Enclosing the natural occupation numbers of triplet m-xylylene

m-Xylylene, C₈H₈, is the planar ring C(CH₂)–CH–C(CH₂)–CH–CH–CH, numbered 1 to 6 in that order, with C7 on C1 and C8 on C3. The ring atoms lie on a circle in the yz plane, with z pointing from its centre to C2 and numbers increasing from +z towards +y, and outside bonds are radial (120° angles within substituents). Its bonds, and their symmetric copies, are C1–C2 = 1.42, C3–C4 = 1.43, C4–C5 = 1.39, C1–C7 = 1.41 and C–H = 1.09 Å. Ĥ is the Coulomb Hamiltonian of 8 π electrons (48 more are frozen) in 8 orbitals: π₁² π₂² π₃² π₄¹ π₅¹ of Hartree–Fock (ROHF) in cc-pVDZ, and the 3 virtual π combinations closest to the STO-3G space. Its rounded integrals define a finite-basis problem, not the continuum one. Energies are in mEh, with totals counted from E(ROHF) = −307.548 Eh. The spin-averaged Fock levels are π₁ −507, π₂ −373 (24% each on C1 and C3), π₃ −352 (35% on C5), π₄ −103 (42% each on C7 and C8), π₅ −101 (37% each on C7 and C8), π₆ 264 (37% on C5), π₇ 297 (26% each on C1 and C3) and π₈ 481 (18% each on C1 and C3). Percentages are uncertified weights of orbitals on atoms and, below, of vectors in excitations i → a of the ROHF determinant (only the largest are listed).

ψ is the lowest of 1192 ³B₂ states (in C₂v), and n₁ ≥ … ≥ n₈ are the eigenvalues of its spin-summed one-electron density matrix. Given sharp floors L under its energy and β under the next level, bound them from the energies E and occupations of trial states φ: configuration interaction truncated by excitation rank. Bounds are rounded outwards. Widths are taken from the printed bounds; other table entries, intermediate steps and diagnostics use unrounded values.

As an exception, sums of occupations come from their rounded bounds. The margin (±) from Weyl's inequality is rounded up.

The second ³B₂ level (28% π₂ → π₅), rounded down, is β = 66. A verified Cholesky factorization of Ĥ − β plus a rank-one term proves that only ψ lies below it (this step needs the whole matrix, and is not timed below). A converged Temple bound gives L ≈ −83.598. By Eckart, the angle between φ and ψ has sin²θ ≤ (E − L)/(β − L). Half of any orbital's occupation is a probability, sin²α, and no measurement separates two states by more than their angle, so α moves by at most θ. By min–max this holds for each n_k.

CISDT lies 2.2990 above L, so θ ≤ arcsin √(2.2990/149.598) ≈ 0.1243. Its n₆ = 0.0822 has α = 0.2041, so ψ's lies between 2 sin²(0.2041 − θ) and 2 sin²(0.2041 + θ), in [0.012, 0.209]. Its n₃ = 1.9189 has α = 1.3680, so ψ's lies between 2 sin²(1.3680 − θ) and 2 sin²(1.3680 + θ), in [1.793, 1.988]. Weyl's inequality with the trace distance gives only n₆ = 0.0822 ± 0.248, which does not even prove it positive. The last column divides by the uncertified true n₆ = 0.0886.
φ | dimension | ms to find φ | E − L | θ ≤ | true θ (uncertified) | n₃ of φ | of ψ | n₆ of φ | of ψ | width/n₆
ROHF | 1 | <0.1 | 83.6 | 0.845 | 0.43 | 2 | [0.882, 2] | 0 | [0, 1.118] | 13
CIS | 22 | 0.4 | 60.8 | 0.692 | 0.30 | 1.9663 | [0.928, 2] | 0.0334 | [0, 1.071] | 12
CISD | 178 | 3 | 7.34 | 0.224 | 0.10 | 1.9309 | [1.681, 2] | 0.0695 | [0, 0.319] | 3.6
CISDT | 594 | 44 | 2.30 | 0.125 | 0.042 | 1.9189 | [1.793, 1.988] | 0.0822 | [0.012, 0.209] | 2.2
CISDTQ | 1010 | 170 | 0.113 | 0.0276 | 0.0078 | 1.9129 | [1.889, 1.935] | 0.0881 | [0.066, 0.113] | 0.53
CISDTQ5 | 1173 | 280 | 0.0158 | 0.0103 | 0.0025 | 1.9125 | [1.903, 1.921] | 0.0885 | [0.080, 0.098] | 0.20

With CISDTQ5's θ ≤ 0.0103:
occupation | φ's natural orbital | in φ | α | in ψ
n₁ | 100% π₁ | 1.9593 | 1.4277 | [1.953, 1.965]
n₂ | 98% π₂ | 1.9160 | 1.3644 | [1.907, 1.925]
n₃ | 99% π₃ | 1.9125 | 1.3601 | [1.903, 1.921]
n₄ | 96% π₅ | 1.0017 | 0.7862 | [0.981, 1.023]
n₅ | 98% π₄ | 1.0011 | 0.7859 | [0.980, 1.022]
n₆ | 99% π₆ | 0.0885 | 0.2120 | [0.080, 0.098]
n₇ | 99% π₇ | 0.0833 | 0.2055 | [0.075, 0.092]
n₈ | 100% π₈ | 0.0376 | 0.1375 | [0.032, 0.044]

The weak occupations, from n₆ on, add up to [0.187, 0.234], while 8 less the others gives [0.14, 0.28]. Between 0.02 and 1.98, a common rule for choosing active orbitals, lie n₁ to n₈, and provably no others. Lowering L by 0.1 would widen n₆ to [0.067, 0.113], by 1 to [0.033, 0.169] and by 10 to [0, 0.403].